Bounds on BHe₂⁷⁺ (line with spacings R and 2R, R = 0.8 bohr) carried over from other molecules

Two electrons move in the continuum around fixed nuclei: He(1), He(2) and B lie on a line in that order, with spacings R and 2R, where R = 0.8. In atomic units Ĥ = h₁ + h₂ + 1/r₁₂, with h = −∇²/2 − 2/r_He(1) − 2/r_He(2) − 5/r_B. Energies omit the nuclear repulsion, 4/0.8 + 10/1.6 + 10/2.4 ≈ 15.417. The point group is C∞v, of whose rotations about the z axis only multiples of 45° are used to sort the states. How well do certified results for other charges and sizes bound the energy E of its lowest singlet and triplet, with no new integral?

Bounds are rounded outwards (lower ones down, upper ones up), with L/κ and its weighted sum rounded down and the cost of missing charge up. Percentages come from the printed numbers.

Let another molecule have the certified lower bound L, and fit on some of these centres when enlarged κ times. Scaling gives κT − ΣZ/r + 1/r₁₂ ≥ L/κ with its charges Z, where T is the kinetic energy. From a library of solved molecules of comparable charge and size, a linear program picks some, with weights w that use no more repulsion than Ĥ has (Σw ≤ 1), and leave a share t = 1 − Σwκ ≥ 0 of T. If charges totalling z are missing once w is rounded down, they and tT are bounded like a hydrogenic atom, which costs z²/t for singlets and 5z²/(8t) for triplets. Then E is at least Σ wL/κ less that cost. Each row names a molecule, its charges and the centres that it is put on, and κ is the first two centres' distance here over that in the molecule (rounded up if irrational).

singlets of diatomics | L | κ | Z at He(1) | Z at He(2) | Z at B | L/κ | w
LiHe³⁺ (3, 2) on B, He(2) | −8.620 | 1.6/3 = 8/15 | 0 | 2 | 3 | −16.163 | 0.42
BeLi⁵⁺ (4, 3) on B, He(2) | −16.063 | 1.6/2.5 = 0.64 | 0 | 3 | 4 | −25.099 | 0.025
BLi⁶⁺ (5, 3) on B, He(1) | −24.434 | 2.4/2.5 = 0.96 | 3 | 0 | 5 | −25.453 | 0.2
N₂¹²⁺ (7, 7) on He(1), B | −57.682 | 2.4/1.5 = 1.6 | 7 | 0 | 7 | −36.052 | 0.2
ON¹³⁺ (8, 7) on B, He(2) | −73.250 | 1.6/1 = 1.6 | 0 | 7 | 8 | −45.782 | 0.155
weighted sum |  | 1 | 2 | 2 | 5 | −26.8132 | 1

No charge is missing, so E ≥ −26.8132.

singlets of up to three centres | L | κ | Z at He(1) | Z at He(2) | Z at B | L/κ | w
BLiH⁷⁺ (1, 3, 5) on He(1), He(2), B | −26.636 | 0.8/0.8 = 1 | 1 | 3 | 5 | −26.636 | 0.5
BLiH⁷⁺ (3, 1, 5) on He(1), He(2), B | −25.790 | 0.8/0.8 = 1 | 3 | 1 | 5 | −25.790 | 0.5
weighted sum |  | 1 | 2 | 2 | 5 | −26.2130 | 1

No charge is missing, so E ≥ −26.2130. From above, the library's best singlet trial function for this shape, that of BLiH⁷⁺ (1, 3, 5) on He(1), He(2), B, with κ = 1, has T ≤ 21.953, 1/r₁₂ ≤ 2.805 and Σ1/r ≥ 0.839 at He(1), 1.264 at He(2) and 9.352 at B, so E ≤ 21.953 + (2.805 − 2·0.839 − 2·1.264 − 5·9.352) ≤ −26.208.

triplets of diatomics | L | κ | Z at He(1) | Z at He(2) | Z at B | L/κ | w
LiHe³⁺ (3, 2) on B, He(2) | −7.841 | 1.6/3 = 8/15 | 0 | 2 | 3 | −14.702 | 0.45
BLi⁶⁺ (5, 3) on B, He(1) | −19.815 | 2.4/2.5 = 0.96 | 3 | 0 | 5 | −20.641 | 0.15625
NB¹⁰⁺ (7, 5) on B, He(2) | −45.865 | 1.6/1.25 = 1.28 | 0 | 5 | 7 | −35.833 | 0.0625
N₂¹²⁺ (7, 7) on He(1), B | −57.681 | 2.4/1.5 = 1.6 | 7 | 0 | 7 | −36.051 | 0.21875
ON¹³⁺ (8, 7) on B, He(2) | −70.569 | 1.6/1 = 1.6 | 0 | 7 | 8 | −44.106 | 0.11
weighted sum |  | 0.996 | 2 | 1.9825 | 4.98 | −24.8185 | 0.9975

With z = 0.0175 + 0.02 and t = 0.004, E ≥ −24.8185 − 0.2198 = −25.0383.

triplets of up to three centres | L | κ | Z at He(1) | Z at He(2) | Z at B | L/κ | w
CHeH⁷⁺ (2, 1, 6) on He(1), He(2), B | −25.274 | 0.8/0.8 = 1 | 2 | 1 | 6 | −25.274 | 0.03
BeHe₂⁶⁺ (2, 2, 4) on He(1), He(2), B | −15.348 | 0.8/1 = 0.8 | 2 | 2 | 4 | −19.185 | 0.792
NeB¹³⁺ (10, 5) on B, He(1) | −76.907 | 2.4/1 = 2.4 | 5 | 0 | 10 | −32.045 | 0.055
FLi¹⁰⁺ (9, 3) on B, He(1) | −55.059 | 2.4/1.25 = 1.92 | 3 | 0 | 9 | −28.677 | 0.025
FBe¹¹⁺ (9, 4) on B, He(2) | −61.077 | 1.6/1 = 1.6 | 0 | 4 | 9 | −38.174 | 0.095
weighted sum |  | 0.9956 | 1.994 | 1.994 | 4.978 | −22.0587 | 0.997

With z = 0.006 + 0.006 + 0.022 and t = 0.0044, E ≥ −22.0587 − 0.1643 = −22.2230. From above, the library's best triplet trial function for this shape, that of BeHe₂⁶⁺ (2, 2, 4) on He(1), He(2), B, with κ = 0.8, has T ≤ 10.414, 1/r₁₂ ≤ 0.442 and Σ1/r ≥ 1.820 at He(1), 2.401 at He(2) and 4.439 at B, so E ≤ 10.414/0.8² + (0.442 − 2·1.820 − 2·2.401 − 5·4.439)/0.8 ≤ −21.471.

Solving this system directly shows the losses. In brackets is each bound's distance from the direct upper bound, relative to the ionization energy (the ion's ground energy, from a separate trial function, less this level's upper bound: −14.588 + 26.211 = 11.623 for ¹Σ⁺, −14.588 + 21.597 = 7.009 for ³Σ⁺):

spin | direct enclosure | direct, without electron repulsion | carried lower bounds | carried upper bound
singlet | [−26.2119241, −26.2119028] | −29.180 (26%) | −26.8132 (5.2%), −26.2130 (0.0094%) | −26.208 (0.034%)
triplet | [−21.597935, −21.597758] | −22.198 (8.6%) | −25.0383 (49%), −22.2230 (8.9%) | −21.471 (1.8%)

The carried bounds alone put the triplet at least 3.9850 above the singlet.